A one-dimensional mixture of three Bose gases and one Fermi gas with contact repulsion

Spinless particles fill an infinite line, with ħ = 1, total density 1 and pair potentials λc δ(x − x′). We bound the ground-state energy per particle, E, at λ = 0.02, 0.1, 1 and 10.

Species | Density | Mass | c with A | c with B | c with C | c with D
A (boson) | 0.1 | 1 | 6 | 1 | 0 | 2
B (boson) | 0.2 | 1 | 1 | 4 | 1 | 0
C (boson) | 0.4 | 1 | 0 | 1 | 2 | 3
D (fermion) | 0.3 | 5 | 2 | 0 | 3 | –

Bounds on E and e(γ) are rounded outwards (lower ones down, upper ones up). Gaps come from the printed numbers.

A Lieb–Liniger gas of density n, inverse mass μ and coupling g has the energy density μn³e(γ)/2, with γ = g/(μn). Here e rises from γ at weak coupling to π²/3, and is enclosed from its integral equation, at the unrounded γ. The lowest state of any symmetry is bosonic, so this is a lower bound for any set of species that share μ and g. Split H into such pieces, where the μ's of those that hold a species add to at most its 1/mass, and the g's of those that hold a pair to at most its λc. The pieces' energies add to a lower bound. Like fermions never meet, so their coupling counts as ∞.

λ | Piece | n | μ | g | γ | e(γ) ≥ | Energy
0.02 | AB | 0.3 | 0.21 | 0.02 | 0.317 | 0.2480 | 0.00070
0.02 | AD | 0.4 | 0.013 | 0.04 | 7.69 | 2.116 | 0.00088
0.02 | BC | 0.6 | 0.51 | 0.02 | 0.0654 | 0.05854 | 0.00322
0.02 | CD | 0.7 | 0.019 | 0.02 | 1.50 | 0.8637 | 0.00281
0.02 | A | 0.1 | 0.777 | 0.06 | 0.772 | 0.5222 | 0.00020
0.02 | B | 0.2 | 0.28 | 0.04 | 0.714 | 0.4906 | 0.00055
0.02 | D | 0.3 | 0.168 | ∞ | ∞ | 3.289 | 0.00746
So E ≥ 0.0158. Unused coupling: CD 0.04.
0.1 | AB | 0.3 | 0.22 | 0.1 | 1.52 | 0.8684 | 0.00258
0.1 | AD | 0.4 | 0.063 | 0.2 | 7.94 | 2.140 | 0.00431
0.1 | BC | 0.6 | 0.55 | 0.1 | 0.303 | 0.2381 | 0.01414
0.1 | CD | 0.7 | 0.093 | 0.1 | 1.54 | 0.8768 | 0.01398
0.1 | A | 0.1 | 0.717 | 0.3 | 4.18 | 1.621 | 0.00058
0.1 | B | 0.2 | 0.23 | 0.2 | 4.35 | 1.653 | 0.00152
0.1 | D | 0.3 | 0.044 | ∞ | ∞ | 3.289 | 0.00195
So E ≥ 0.0390. Unused coupling: CD 0.2.
1 | AB | 0.3 | 0.2 | 1 | 16.7 | 2.630 | 0.0071
1 | BC | 0.6 | 0.8 | 1 | 2.08 | 1.078 | 0.0931
1 | CD | 0.7 | 0.2 | 1 | 7.14 | 2.058 | 0.0706
1 | A | 0.1 | 0.8 | 5 | 62.5 | 3.089 | 0.0012
So E ≥ 0.172. Unused coupling: AD 2, BB 2, CD 2.
10 | AB | 0.3 | 0.2 | 10 | 167 | 3.212 | 0.0087
10 | BC | 0.6 | 0.8 | 10 | 20.8 | 2.743 | 0.2370
10 | CD | 0.7 | 0.2 | 10 | 71.4 | 3.113 | 0.1068
10 | A | 0.1 | 0.8 | 50 | 625 | 3.268 | 0.0013
So E ≥ 0.353. Unused coupling: AD 20, BB 20, CD 20.

From above, a group of species shares one Lieb–Liniger wavefunction, with μ averaged over its particles and g over its pairs. Groups that overlap are independent, and add the mean field λc n n′ for each two of their species. Separate domains divide the line; n is then the density inside one, and its energy is weighted by its share.

λ | Group | Domain (share) | n | μ | g | γ | e(γ) ≤ | Energy
0.02 | A | 1 (1) | 0.1 | 1 | 0.12 | 1.20 | 0.7334 | 0.00037
0.02 | B | 1 (1) | 0.2 | 1 | 0.08 | 0.400 | 0.3030 | 0.00121
0.02 | C | 1 (1) | 0.4 | 1 | 0.04 | 0.100 | 0.08724 | 0.00279
0.02 | D | 1 (1) | 0.3 | 0.2 | ∞ | ∞ | 3.290 | 0.00888
Mean field adds 0.01040, so E ≤ 0.0237.
0.1 | A | 1 (0.4) | 0.25 | 1 | 0.6 | 2.40 | 1.182 | 0.00369
0.1 | C | 1 (0.4) | 1 | 1 | 0.2 | 0.200 | 0.1647 | 0.03294
0.1 | B | 2 (0.6) | 1/3 | 1 | 0.4 | 1.20 | 0.7334 | 0.00815
0.1 | D | 2 (0.6) | 0.5 | 0.2 | ∞ | ∞ | 3.290 | 0.02468
So E ≤ 0.0695.
1 | A | 1 (0.55) | 2/11 | 1 | 6 | 33.0 | 2.927 | 0.0048
1 | C | 1 (0.55) | 8/11 | 1 | 2 | 2.75 | 1.285 | 0.1359
1 | B | 2 (0.45) | 4/9 | 1 | 4 | 9.00 | 2.235 | 0.0441
1 | D | 2 (0.45) | 2/3 | 0.2 | ∞ | ∞ | 3.290 | 0.0439
So E ≤ 0.229.
10 | A | 1 (0.62) | 5/31 | 1 | 60 | 372 | 3.2548 | 0.00423
10 | C | 1 (0.62) | 20/31 | 1 | 20 | 31.0 | 2.9050 | 0.24183
10 | B | 2 (0.38) | 10/19 | 1 | 40 | 76.0 | 3.1236 | 0.08653
10 | D | 2 (0.38) | 15/19 | 0.2 | ∞ | ∞ | 3.2899 | 0.06151
So E ≤ 0.395.

Method | λ = 0.02 | λ = 0.1 | λ = 1 | λ = 10
E ≥, pieces of one species (0.09 s per λ) | 0.0132 | 0.0257 | 0.077 | 0.120
E ≥, pieces of up to two species (0.08 s) | 0.0158 | 0.0390 | 0.172 | 0.353
E ≥, pieces of up to three species (0.07 s) | 0.0158 | 0.0390 | 0.172 | 0.353
E ≥, pieces of up to four species (0.07 s) | 0.0158 | 0.0390 | 0.172 | 0.353
E ≤, all independent | 0.0237 | 0.0778 | 0.598 | 5.321
E ≤, one group | 1.2502 | 1.2502 | 1.251 | 1.251
E ≤, all apart | 0.0583 | 0.1496 | 0.547 | 0.996
E ≤, best grouping | 0.0237 | 0.0695 | 0.229 | 0.395
best gap/upper bound | 33% | 44% | 25% | 11%